Sums of squares for a spin-½ chain with XXX, XZX, XZZ and ZZX terms

Each site n ∈ ℤ has a spin ½, with Pauli matrices Xₙ, Yₙ, Zₙ, and

H = Σₙ [XₙXₙ₊₁Xₙ₊₂ − 0.75 XₙZₙ₊₁Xₙ₊₂ − 2 (XₙZₙ₊₁Zₙ₊₂ + ZₙZₙ₊₁Xₙ₊₂)].

Bound the ground-state energy per site, e, by writing H as a constant plus squares.

Bounds are rounded outwards (lower ones down, upper ones up), but values after ≈ are rounded to the nearest. Gaps come from the printed numbers.

Term by term, e ≥ −5.75. Anticommuting terms do better, with a term shared among its translates where that helps: (−(2/3)X₁Z₂Z₃ − (2/3)X₂Z₃Z₄ − (2/3)X₃Z₄Z₅)² = 4/3 and (X₁X₂X₃ − 0.75X₁Z₂X₃ − 2Z₃Z₄X₅)² = 5.5625, so e ≥ −√(4/3) − √5.5625 ≥ −3.514.

A square A†A has a nonnegative mean, and a Pauli string's lies in [−1, 1]. Write ≃ for equality once summed over translates.
A = 10 + 4X₁X₂X₃ − 4X₁Z₂Z₃ − X₂X₃X₄ − 2X₂Z₃X₄ − 6X₂Z₃Z₄ − 2Z₃Z₄X₅ has A†A = 177 + 32Y₂Y₃ − 12Y₃Y₄ − 8X₁X₄ + 24X₂X₅ + 80X₁X₂X₃ − 80X₁Z₂Z₃ − 20X₂X₃X₄ − 40X₂Z₃X₄ − 120X₂Z₃Z₄ − 40Z₃Z₄X₅ − 8X₁Y₂Y₃X₄ − 4X₂Y₃Y₄X₅ + 16X₁Z₂Z₄X₅ ≃ 177 + 20Y₁Y₂ + 16X₁X₄ + 60X₁X₂X₃ − 40X₁Z₂X₃ − 200X₁Z₂Z₃ − 40Z₁Z₂X₃ − 12X₁Y₂Y₃X₄ + 16X₁Z₂Z₄X₅.
B = 10 + 4X₁X₂X₃ + 2X₁Z₂Z₃ − X₂X₃X₄ − 2X₂Z₃X₄ − 6Z₂Z₃X₄ − 8Z₃Z₄X₅ has B†B = 225 − 28Y₂Y₃ − 32X₁X₄ + 80X₁X₂X₃ + 40X₁Z₂Z₃ − 20X₂X₃X₄ − 40X₂Z₃X₄ − 120Z₂Z₃X₄ − 160Z₃Z₄X₅ + 52X₁Y₂Y₃X₄ − 16X₂Y₃Y₄X₅ − 32X₁Z₂Z₄X₅ ≃ 225 − 28Y₁Y₂ − 32X₁X₄ + 60X₁X₂X₃ − 40X₁Z₂X₃ + 40X₁Z₂Z₃ − 280Z₁Z₂X₃ + 36X₁Y₂Y₃X₄ − 32X₁Z₂Z₄X₅.
The summand of H is then ≃ (1/90) A†A + (1/180) B†B − 193/60 − (1/15) Y₁Y₂ − (1/12) X₁Z₂X₃ − (1/15) X₁Y₂Y₃X₄, so e ≥ −193/60 − 1/15 − 1/12 − 1/15 = −103/30 ≈ −3.4333.

A better choice:
C = 12 + 8X₁X₂X₃ − 2X₁Z₂Z₃ − 4X₂X₃X₄ − 3X₂Z₃X₄ − 6X₂Z₃Z₄ − 2Z₂Z₃X₄ − 6Z₃Z₄X₅ has C†C = 313 + 16Y₂Y₃ − 48Y₃Y₄ + 24Y₂Y₄ − 56X₁X₄ + 72X₂X₅ + 192X₁X₂X₃ − 48X₁Z₂Z₃ − 96X₂X₃X₄ − 72X₂Z₃X₄ − 144X₂Z₃Z₄ − 48Z₂Z₃X₄ − 144Z₃Z₄X₅ + 16X₁Y₂Y₃X₄ − 48X₂Y₃Y₄X₅ + 24X₁Z₂Z₄X₅ ≃ 313 − 32Y₁Y₂ + 24Y₁Y₃ + 16X₁X₄ + 96X₁X₂X₃ − 72X₁Z₂X₃ − 192X₁Z₂Z₃ − 192Z₁Z₂X₃ − 32X₁Y₂Y₃X₄ + 24X₁Z₂Z₄X₅.
D = 12 − 4X₁Z₂X₃ + 3X₁Z₂Z₃ − 8Z₁Z₂X₃ + 4X₂X₃X₄ + X₂Z₃X₄ + 2X₂Z₃Z₄ − 6Z₂Z₃X₄ − 6Z₃Z₄X₅ has D†D = 326 + 48Y₂Y₃ − 16Y₃Y₄ − 48Y₁Y₃ − 24Y₂Y₄ − 36X₁X₄ − 24X₂X₅ − 96X₁Z₂X₃ + 72X₁Z₂Z₃ − 192Z₁Z₂X₃ + 96X₂X₃X₄ + 24X₂Z₃X₄ + 48X₂Z₃Z₄ − 144Z₂Z₃X₄ − 144Z₃Z₄X₅ − 32X₁Y₂Y₃X₄ − 16X₁Y₂Y₃Z₄ − 16Z₁Y₂Y₃X₄ − 32Z₁Y₂Y₃Z₄ + 48X₂Y₃Y₄X₅ − 36X₁Z₂Z₄X₅ ≃ 326 + 32Y₁Y₂ − 72Y₁Y₃ − 60X₁X₄ + 96X₁X₂X₃ − 72X₁Z₂X₃ + 120X₁Z₂Z₃ − 480Z₁Z₂X₃ + 16X₁Y₂Y₃X₄ − 16X₁Y₂Y₃Z₄ − 16Z₁Y₂Y₃X₄ − 32Z₁Y₂Y₃Z₄ − 36X₁Z₂Z₄X₅.
E = 12 − 6X₁Z₂Z₃ − X₂Z₃X₄ − 4X₂Z₃Z₄ − 2Z₂Z₃X₄ + 4X₃X₄X₅ − 2X₃Z₄X₅ − 4X₃Z₄Z₅ + Z₃Z₄X₅ has E†E = 238 − 8Y₃Y₄ + 32Y₄Y₅ + 16Y₂Y₄ − 8Y₃Y₅ + 24X₁X₄ − 8X₂X₅ − 144X₁Z₂Z₃ − 24X₂Z₃X₄ − 96X₂Z₃Z₄ − 48Z₂Z₃X₄ + 96X₃X₄X₅ − 48X₃Z₄X₅ − 96X₃Z₄Z₅ + 24Z₃Z₄X₅ + 36X₂Y₃Y₄X₅ + 8X₂Y₃Y₄Z₅ + 8Z₂Y₃Y₄X₅ + 16Z₂Y₃Y₄Z₅ − 12X₁Z₂Z₄X₅ ≃ 238 + 24Y₁Y₂ + 8Y₁Y₃ + 16X₁X₄ + 96X₁X₂X₃ − 72X₁Z₂X₃ − 336X₁Z₂Z₃ − 24Z₁Z₂X₃ + 36X₁Y₂Y₃X₄ + 8X₁Y₂Y₃Z₄ + 8Z₁Y₂Y₃X₄ + 16Z₁Y₂Y₃Z₄ − 12X₁Z₂Z₄X₅.
The summand of H is then ≃ 0.00473 C†C + 0.00189 D†D + 0.00379 E†E − 2.99865 − 0.00008 Y₁Y₂ − 0.00776 Y₁Y₃ − 0.02292 X₁X₄ + 0.00064 X₁X₂X₃ − 0.00048 X₁Z₂X₃ − 0.0452 X₁Z₂Z₃ − 0.09368 Z₁Z₂X₃ − 0.01532 X₁Y₂Y₃X₄ − 0.00008 X₁Y₂Y₃Z₄ − 0.00008 Z₁Y₂Y₃X₄ − 0.00016 Z₁Y₂Y₃Z₄, so e ≥ −3.18505, after subtracting the sizes of the leftover strings.

Matrix-product states of bond dimension χ give e ≤ −2.466 (χ = 2), −2.683 (χ = 4), −2.735 (χ = 8), −2.745 (χ = 16) and −2.746 (χ = 32). From its unrounded means, the best has ⟨C†C⟩ = 34.96, ⟨D†D⟩ = 39.8 and ⟨E†E⟩ = 25.2. With their weights these contribute 0.165 + 0.075 + 0.096 = 0.336 to its excess of about 0.439 over −3.18505, and the leftover strings the rest. The best product state found has −1.813, which puts the correlation energy at about 0.933. Gaps to −2.746 below are fractions of that.

A semidefinite program finds the best squares built from all strings, of limited length, in a window of sites, with leftover terms of H bounded by their size:

most factors | most sites spanned | window | strings | e ≥ | gap | time
1 | 1 | 4 | 13 | −5.75 | 322% | 0.01 s
1 | 1 | 12 | 37 | −5.75 | 322% | 0.01 s
2 | 2 | 4 | 40 | −3.607 | 92% | 0.01 s
2 | 2 | 10 | 112 | −3.607 | 92% | 0.04 s
2 | 3 | 6 | 100 | −3.097 | 38% | 0.05 s
3 | 3 | 4 | 112 | −3.087 | 37% | 0.05 s
3 | 3 | 6 | 208 | −3.085 | 36% | 0.2 s
2 | 3 | 10 | 184 | −3.028 | 30% | 0.2 s
3 | 3 | 8 | 304 | −2.921 | 19% | 0.8 s
3 | 3 | 12 | 496 | −2.884 | 15% | 6 s
3 | 4 | 6 | 397 | −3.085 | 36% | 0.7 s
4 | 4 | 6 | 640 | −3.085 | 36% | 2 s

So −2.884 ≤ e ≤ −2.746. The lower bound comes from the row (3, 3, 12), by a separate certificate that is not printed. The row (2, 3, 10) falls from −3.028 to −3.136 when the squares may not use Zₙ anywhere, −3.100 without XₙZₙ₊₁, −3.100 without ZₙXₙ₊₁, −3.079 without YₙXₙ₊₁, −3.079 without XₙYₙ₊₁, −3.051 without XₙXₙ₊₁, −3.047 without YₙZₙ₊₁ and −3.047 without ZₙYₙ₊₁. Other strings, which it uses no more than these, were not tested.

uncertified mean | best row's optimum | trial state
XₙXₙ₊₁Xₙ₊₂ | −0.635 | −0.582
XₙZₙ₊₁Xₙ₊₂ | 0.251 | 0.356
XₙZₙ₊₁Zₙ₊₂ | 0.515 | 0.474
ZₙZₙ₊₁Xₙ₊₂ | 0.515 | 0.474
YₙYₙ₊₁ | 0.444 | 0.365
YₙYₙ₊₂ | 0.207 | 0.162
XₙXₙ₊₃ | 0.366 | 0.290
XₙYₙ₊₁Yₙ₊₂Xₙ₊₃ | 0.566 | 0.598
XₙYₙ₊₁Yₙ₊₂Zₙ₊₃ | 0.136 | 0.235